Weighted clusters for the SU(4) Heisenberg model on the octahedral lattice

SU(4) spins, each with four colours, sit on the infinite octahedral lattice (corner-sharing octahedra, as the anions of a cubic perovskite). Its 3D cell has three sites (A1 to A3), and A2(−1,0,0) is A2 shifted by (−1,0,0) cells. Each cell's twelve bonds are equivalent, with J = 1: A1–A2, A1–A2(−1,0,0), A1–A2(0,0,1), A1–A2(−1,0,1), A1–A3, A1–A3(−1,0,0), A1–A3(0,1,0), A1–A3(−1,1,0), A2–A3, A2–A3(0,1,0), A2–A3(0,0,−1), A2–A3(0,1,−1).
H = Σ J Pᵢⱼ counts each bond once. Pᵢⱼ swaps two sites' colours. Bound the ground-state energy per site, e.

Bounds are rounded outwards (lower ones down, upper ones up), and a tiny safety margin can shift even round values. Gaps and percentages come from the printed numbers.

Let p be the mean of ⟨P⟩ over the bonds. Then e = 4p. The contents of Young diagrams with at most four rows show 8p ≥ −3 on an eight-arm star. Multiplying by 0.5 gives e ≥ −1.5000.

Any state bounds e from above. These repeat a unit along the given cell vectors, perhaps with commuting or disjoint gates on top, so that interval arithmetic can evaluate them on the infinite lattice.
optimized unit | repeated by | e ≤
three unentangled spins | (1,0,0) (0,1,0) (0,0,1) | 10⁻⁶
two 6-site clusters | (1,0,1) (1,0,−1) (0,2,0) | −0.5660
two 6-site clusters joined by six 2-site gates | (1,0,1) (1,0,−1) (0,2,0) | −0.5961

For Anderson's cluster bound, spread one cell's total coupling, 12 for p, over the matching terms in a cluster, to make an operator W. Averaged over its symmetry copies, ⟨W⟩ = 3e in the ground state, so e ≥ λ/3 for its lowest eigenvalue λ. The weights can be tuned, and other terms added with weights that cancel over equivalent places, since neither changes that average. These are five of 36 clusters tried with tuned weights, each the best trade-off of bound and simplicity in its size range, except IV, picked as a weaker contrast:
I, A1 with four of its eight neighbours: A1, A2(−1,0,0), A3(−1,0,0), A3(−1,1,0), A2(−1,0,1)
II, a square with two of its 18 neighbours: A1, A2, A1(1,0,0), A2(0,0,1), A3, A3(0,1,0)
III, A1 with seven of its eight neighbours: A1, A2(−1,0,0), A3(−1,0,0), A3(−1,1,0), A2(−1,0,1), A2, A3, A3(0,1,0)
IV, a bond with six of its twelve neighbours: A1, A2, A1(0,0,−1), A2(−1,0,0), A3(−1,0,0), A3(0,0,−1), A3(−1,1,0), A3(0,1,−1)
V, A1 with its eight neighbours: A1, A2, A3, A2(−1,0,0), A2(0,0,1), A3(−1,0,0), A3(0,1,0), A2(−1,0,1), A3(−1,1,0)

The table has certified lower bounds on e, with the number of free weights in brackets. The gap is from a row's best bound to the best trial state's energy, relative to 1.5961, that state's depth below the infinite-temperature energy 1.
cluster | sites | bonds | equal weights | tuned weights | added pair terms | added three-site terms | gap | seconds
I | 5 | 8 | −2.5001 | −2.3334 (1) | none free | −2.3334 (2) | 109% | 0.2
II | 6 | 12 | −2.0001 | none free | none free | none free | 88% | 0.1
III | 8 | 13 | −2.4616 | −1.7143 (7) | −1.7143 (13) | −1.6972 (38) | 69% | 2
IV | 8 | 12 | −3.2594 | −2.6253 (2) | none free | none free | 127% | 0.3
V | 9 | 16 | −2.0001 | −1.5001 (1) | none free | not run | 57% | 0.6
On V, tuned weights close 36% of the gap from −2.0001 and added pair terms none. The 6 sites of II beat the 8 of IV by 0.6252.

Number the sites of V from 1 to 9. Each row's terms share its weight evenly.
for | terms | equal weight | mean in a ground state of that W | tuned weight
p | 1–2, 1–3, 1–4, 1–5, 1–6, 1–7, 1–8, 1–9 | 6 | −0.250 | 12
p | 2–3, 2–7, 3–5, 4–6, 4–9, 5–7, 6–8, 8–9 | 6 | −0.750 | 0
Equal weights let p be −0.750 on 2–3 but −0.250 on the equivalent 1–2. Tuning gives these two terms the weights 0 and 1.5, and both means become −0.375 in a mixture of the tuned W's lowest states. For the Young diagrams [3,3,2,1], [4,2,2,1], [4,3,1,1], [5,2,1,1], [6,1,1,1], W's lowest levels are −4.5000, −4.5000, −4.5000, −4.5000, −4.5000, and no other sector goes below the least of them. With these rounded weights, interval Cholesky factorization proves W ≥ −4.5001, so e ≥ −1.5001.

No cluster here improves on the −1.5000 worked out above. So −1.5000 ≤ e ≤ −0.5961, which is 0.5961 to 1.5000 below the unentangled state's 0.